A local energy with a node for a quadratic-plus-quartic potential on the half-line

(a) A particle on the half-line x > 0, with ψ(0) = 0, has H = −d²/dx² + V with V = x⁴ + x²/2 (ħ²/2m = 1). E₀ < E₁ < … are its levels. Bound the excited level E₁.
(b) As in (a), with V = x⁴ + 4x².

Bounds are rounded outwards (lower ones down, upper ones up). Gaps and percentages come from the rounded numbers as printed.

(a) Writing ψ = xf(x) makes f a radial function in 3 dimensions, with ∇²f = f″ + 2f′/x and weight x².

Let ξ = P exp(−∫W dx) have one node in x > 0. States that vanish at ξ's node form a subspace of codimension one, on which Barta's argument works on each side, so E₁ ≥ inf U with U = Hξ/ξ = V + div W − W² + (2WP′ − ∇²P)/P and div W = W′ + 2W/x. W is chosen to cancel the pole, and primes mean d/dx.

Take P = x² − 3/4 and W = 2x. Then
  2WP′ − ∇²P = 8x² − 6 = 8(x² − 3/4)
  V + div W − W² = x⁴ − 7x²/2 + 6
  U = x⁴ − 7x²/2 + 14
  U − 175/16 = x⁴ − 7x²/2 + 49/16 = (x² − 7/4)² ≥ 0
so E₁ ≥ 175/16 > 10.93.

Upper bound. The eigenvalues of H on any two-dimensional subspace, its Ritz values, lie above E₀ and E₁ in turn. Take φ = e^(−9x²/8) and the orthogonal χ = (x² − 2/3)φ. Matrix elements are taken as (g, Hh) = ∫(g′h′ + Vgh). Averaging over the normalized φ², ⟨xⁿ⁺²⟩/⟨xⁿ⟩ = 2(n + 3)/9, so ⟨x²⟩ = 2/3, ⟨x⁴⟩ = 20/27, ⟨x⁶⟩ = 280/243 and ⟨x⁸⟩ = 560/243. Then
  (φ, Hφ) = ⟨x⁴ + 89x²/16⟩ = 20/27 + 89/24 = 961/216
  (φ, Hχ) = ⟨x⁶ + 235x⁴/48 − 197x²/24⟩ = 280/243 + 1175/324 − 197/36 = −337/486
  (χ, Hχ) = ⟨x⁸ + 203x⁶/48 − 575x⁴/36 + 449x²/36⟩ = 560/243 + 7105/1458 − 2875/243 + 449/54 = 2669/729
  ‖χ‖² = ⟨x⁴ − 4x²/3 + 4/9⟩ = 20/27 − 8/9 + 4/9 = 8/27
The Ritz values solve (E − 961/216)(E − 2669/216) = 113569/69984, so E₀ ≤ 605/72 − √((427/108)² + 113569/69984) < 4.25 and E₁ ≤ 605/72 + √((427/108)² + 113569/69984) < 12.56.

So 10.93 ≤ E₁ ≤ 12.56, a gap of 20% of the spacing E₁ − E₀ (8.18). Numerically (uncertified) E₁ ≈ 12.412. On the same scale the lower bound misses it by 18%, and the upper by 1.8%.

(b) Take P = x² − 3/5 and W = 5x/2. Then
  2WP′ − ∇²P = 10x² − 6 = 10(x² − 3/5)
  V + div W − W² = x⁴ − 9x²/4 + 15/2
  U = x⁴ − 9x²/4 + 35/2
  U − 1039/64 = x⁴ − 9x²/4 + 81/64 = (x² − 9/8)² ≥ 0
so E₁ ≥ 1039/64 > 16.234.

Upper bound. Take φ = e^(−4x²/3) and the orthogonal χ = (x² − 9/16)φ. Averaging over the normalized φ², ⟨xⁿ⁺²⟩/⟨xⁿ⟩ = 3(n + 3)/16, so ⟨x²⟩ = 9/16, ⟨x⁴⟩ = 135/256, ⟨x⁶⟩ = 2835/4096 and ⟨x⁸⟩ = 76545/65536. Then
  (φ, Hφ) = ⟨x⁴ + 100x²/9⟩ = 135/256 + 25/4 = 1735/256
  (φ, Hχ) = ⟨x⁶ + 1519x⁴/144 − 139x²/12⟩ = 2835/4096 + 22785/4096 − 417/64 = −267/1024
  (χ, Hχ) = ⟨x⁸ + 719x⁶/72 − 17549x⁴/768 + 865x²/64⟩ = 76545/65536 + 226485/32768 − 789705/65536 + 7785/1024 = 119025/32768
  ‖χ‖² = ⟨x⁴ − 9x²/8 + 81/256⟩ = 135/256 − 81/128 + 81/256 = 27/128
The Ritz values solve (E − 1735/256)(E − 13225/768) = 7921/24576, so E₀ ≤ 9215/768 − √((2005/384)² + 7921/24576) < 6.747 and E₁ ≤ 9215/768 + √((2005/384)² + 7921/24576) < 17.251.

So 16.234 ≤ E₁ ≤ 17.251, a gap of 9.7% of the spacing E₁ − E₀ (10.5). Numerically (uncertified) E₁ ≈ 17.2085. On the same scale the lower bound misses it by 9.3%, and the upper by 0.40%.